Boundary terms in a cluster bound for the Hubbard model on the square lattice of plaquettes at n = 1

Spin-½ electrons move on an infinite two-dimensional lattice with sites A, B, C and D in each cell. Each cell's bonds, with the far end's cell offset in brackets, are of two types:
  α (in plaquettes): A–B, A–C, B–D, C–D, with t = 1
  β (between plaquettes): B–A(1,0), D–C(1,0), C–A(0,1), D–B(0,1), with t = 0.3
Each site has four bonds.

  H = −Σ_bonds t T_ij + Σ_sites (U/2) q_i²,

with T_ij = Σ_σ (c†_iσ c_jσ + h.c.) and q_i = n_i − 1. Here U = 6. There is n = 1 electron per site, and e is the ground-state energy per site.

Take the cluster A00 B00 D00 A10, with sites numbered 1 to 4 in that order. Sites are named by position, so B10 is site B of cell (1,0). Which equalities between the means of equivalent operators raise its lower bound on e most, starting from equal weights?

Bounds are rounded outwards (lower ones down, upper ones up). Gaps and percentages come from the printed numbers.

Averaging a ground state over the lattice's symmetries keeps its energy and gives equivalent terms equal means. All sites are equivalent. So if a cluster operator h has the same total coefficient, for each type of term, as one cell of H, then 4e = ⟨h⟩, which is at least the lowest level λ of h over all sectors of particle number and Sᶻ. Particle–hole symmetry makes a chemical potential unnecessary. A cluster's means refer to the lowest state of h, or to a mixture if there are several. The cluster has the bonds α 12 23, β 24. Equal weights give
  h = −2(T_12 + T_23) − 1.2 T_24 + 3(q_1² + q_2² + q_3² + q_4²),
and e ≥ −0.8166. The largest sector has 36 states. Some of the means that should agree are (uncertified)
  q_1² 0.153, q_2² 0.278, q_3² 0.153, q_4² 0.048.

Upper bounds come from trial states. Uncorrelated sites, filled at random so as to minimize just the on-site terms, have energy 0. A Hartree–Fock state (local spins up to 0.45, hardly any net spin) gives e ≤ −0.3409. Separate strips holding 3/4 of the bonds, in matrix-product states of bond dimension 50, give e ≤ −0.4157. A gap is the distance from a lower bound to −0.4157, relative to the energy 0.4157 gained over the uncorrelated sites.

If operators F and G are equivalent in the lattice, a multiple of F − G may be added to h, and the best one forces ⟨F⟩ = ⟨G⟩. We write S_i for the spin at i, X_ij = Σ_σ (c†_iσ c_jσ + h.c.)(n_i,−σ − ½) and Y_ij = Σ_σ (c†_iσ c_jσ + h.c.)(n_i,−σ − n_j,−σ)². For the two types of operator whose means disagree most, among simple ones on up to three orbitals, imposing just the most violated relation gives
  q_2² − q_4², with mean 0.230: e ≥ −0.6801;
  X_43 − X_34, with mean 0.050: e ≥ −0.8088.
Each step below makes such trials and keeps the best, reoptimizing all coefficients. An arrow is a translation, and ~ another symmetry.
step | F | G | their sites | ⟨F⟩, ⟨G⟩ before | both after | lower bound | its rise as a share of the starting gap
1 | q_2² | q_4² | B00 ~ A10 | 0.278, 0.048 | 0.212 | −0.6801 | 34%
2 | q_4² | q_3² | A10 ~ D00 | 0.212, 0.117 | 0.188 | −0.6496 | 7.6%
3 | q_3² | q_1² | D00 ~ A00 | 0.188, 0.098 | 0.167 | −0.6240 | 6.4%
4 | X_43 | X_34 | A10 D00 ~ D00 A10 | 0.119, 0.034 | 0.068 | −0.6197 | 1.1%
5 | S_2·S_3 | S_1·S_2 | B00 D00 ~ A00 B00 | −0.300, −0.338 | −0.319 | −0.6193 | 0.1%
6 | Y_23 | Y_12 | B00 D00 ~ A00 B00 | 0.749, 0.742 | 0.745 | −0.6193 | 0%

At step 3 the largest mismatch, 0.318 between T_23 and T_12, would have gained 0.0102, against 0.0256 for the one kept. Steps 4, 5 and 6 bring in operators that h did not contain. Rounded to three decimals, the final certificate adds to h
  7.093(q_2² − q_4²) + 4.103(q_4² − q_3²) + 1.935(q_3² − q_1²) + 0.284(X_43 − X_34) + 0.104(S_2·S_3 − S_1·S_2) + 0.015(Y_23 − Y_12).
With 0, 1, 2, … electrons the lowest levels are about 12.00, 0.98, −1.79, −2.477, −2.477, −2.477, −1.79, 0.98, 12.00. The proved minimum gives e ≥ −2.4771/4 ≥ −0.6193.

Optimizing the weights of H's terms imposes 4 relations and gives −0.6240. Whole families, with P_ij = c†_i↑ c†_i↓ c_j↓ c_j↑ + h.c., add to that:
family | more relations | lower bound | share of that gap closed
+ X_ij | 2 | −0.6194 | 2.2%
+ the families on up to two orbitals together | 7 | −0.6193 | 2.3%
+ the families on up to three orbitals together | 9 | −0.6193 | 2.3%
The single family's largest mismatch at the optimized weights is X_43 0.119 against X_34 0.034.
The families q_i q_j, S_i·S_j, P_ij, Y_ij, q_i² q_j², q_k² T_ij and q_k² S_i·S_j, with seven relations in all, gain next to nothing alone and have no row. The last row took <0.1 s from a warm start, and the six chosen relations reach 100% of its gain over their starting point.

The gap 0.2036 of the best bound splits among the terms of H by the difference of their uncertified means:
term | coefficient per site | mean in the bound | in the best trial state | part of the gap
q_i² | 3 | 0.1688 | 0.0968 | −0.2160
T_ij on α bonds | −1 | 0.9395 | 0.6911 | 0.2484
T_ij on β bonds | −0.3 | 0.6206 | 0.0506 | 0.1710
These approximate parts add up to 0.2034.

Result: −0.6193 ≤ e ≤ −0.4157, a gap of 49%. The lower bound comes from step 6, as worked above. The best mean-field energy found, −0.3409, is too high by 0.0748 to 0.2784.